Stability against breakup of ⁹Be K⁻ π⁻ π⁻

Four point charges move in continuous three-dimensional space, with H = Σ pᵢ²/2mᵢ + Σᵢ<ⱼ qᵢqⱼ/rᵢⱼ and ħ = 1. Particles 1 to 4 are ⁹Be, K⁻, π⁻, π⁻, with charges +4, −1, −1, −1 and masses 79.43, 4.672, 1.321, 1.321 in muon masses, so that energies are in muonic hartree. Only Coulomb forces act, and nothing decays. E is the bottom of the spectrum, at zero total momentum, with identical particles symmetric in space. Labels such as 12 name groups of particles. Is there a bound state, and by how much?

All bounds are rounded outwards (lower ones down, upper ones up). Percentages come from the printed numbers and, except the first trial function's, are rounded down.

By the HVZ theorem the continuum starts at the lowest breakup into two fragments. A trial energy proves binding only against lower bounds on those. A fragment with no attraction counts as 0, and a pair with attraction −g/r and ν = 1/mᵢ + 1/mⱼ has −g²/(2ν). Triples are bounded below by a verified local energy (Barta) or by their pairs. Upper bounds come from Gaussians or from their own breakups. Rounded outwards:
12 (⁹Be K⁻): g = 4, ν = 1/79.43 + 1/4.672, energy [−35.300, −35.299]
13 (⁹Be π⁻), 14: g = 4, ν = 1/79.43 + 1/1.321, energy [−10.396, −10.395]
123 (⁹Be K⁻ π⁻), 124: [−41.500, −41.422], at least 17% below its pair 12
134 (⁹Be π⁻ π⁻): [−17.764, −17.735], at least 70% below its pair 13

The breakups, up to symmetry, are:
fragments | their charges | energy
123 + 4 | +2, −1 | [−41.500, −41.422]
12 + 34 | +3, −2 | [−35.300, −35.299]
134 + 2 | +2, −1 | [−17.764, −17.735]
13 + 24 | +3, −2 | [−10.396, −10.395]
234 + 1 | −3, +4 | 0
The lowest is 123 + 4. If the lowest breakup has oppositely charged fragments, their 1/r tail binds them. Here every breakup is of that type. So the system is bound whatever a trial function gives.

A first trial function is exp(−Σ aᵢⱼrᵢⱼ²), with a₁₂ = 87, a₁₃ = a₁₄ = 3.5 and the rest zero. Its kinetic energy is (3/2)Σaν ≈ (3/2)(87 × 0.2266 + 2 × 3.5 × 0.7696) ≈ 37.7. Each ⟨1/r⟩ is √(8/(πΩ)), where Ω is the pair's resistance in a network of conductances aᵢⱼ: Ω₁₂ = 0.01149, Ω₁₃ = Ω₁₄ = 0.2857, Ω₂₃ = Ω₂₄ = 0.2972, Ω₃₄ = 0.5714. The potential energy is −4 × 14.89 − 8 × 2.985 + 2 × 2.927 + 2.111 ≈ −75.5. The total, about −37.8, is 8.9% short of −41.500.

Sums of such Gaussians, symmetrized and with every aᵢⱼ locally optimized as a random search adds terms, under a growing cap on their widths, give in ball arithmetic the upper bounds U. Margins are relative, and rounded down.
Gaussians | U | margin below −41.500 | below −41.422 (no proof) | seconds
1 | −38.5 | −7.23% | −7.06% | 0.04
3 | −43.7 | 5.30% | 5.49% | 0.2
8 | −44.9 | 8.19% | 8.39% | 0.6
20 | −45.170 | 8.84% | 9.04% | 2.3
60 | −45.196 | 8.90% | 9.11% | 5.6
200 | −45.198 | 8.91% | 9.11% | 22

U first passes −41.500 with three Gaussians. The system is bound, by at least 3.69. A separate splitting of H into triples gives E ≥ −45.38, so the binding energy is at most 3.96.

In the last trial state (⟨1/r⟩ is rounded so as to raise the energy, and ⟨r⟩ is uncertified):
pairs | qᵢqⱼ | ⟨1/r⟩ | ⟨r⟩ | ⟨r⟩ of the pair alone
12 | −4 | 17.458 | 0.0863 | 0.0850
13, 14 | −4 | 3.6951 | 0.422 | 0.289
23, 24 | +1 | 3.4286 | 0.435 | –
34 | +1 | 2.1417 | 0.634 | –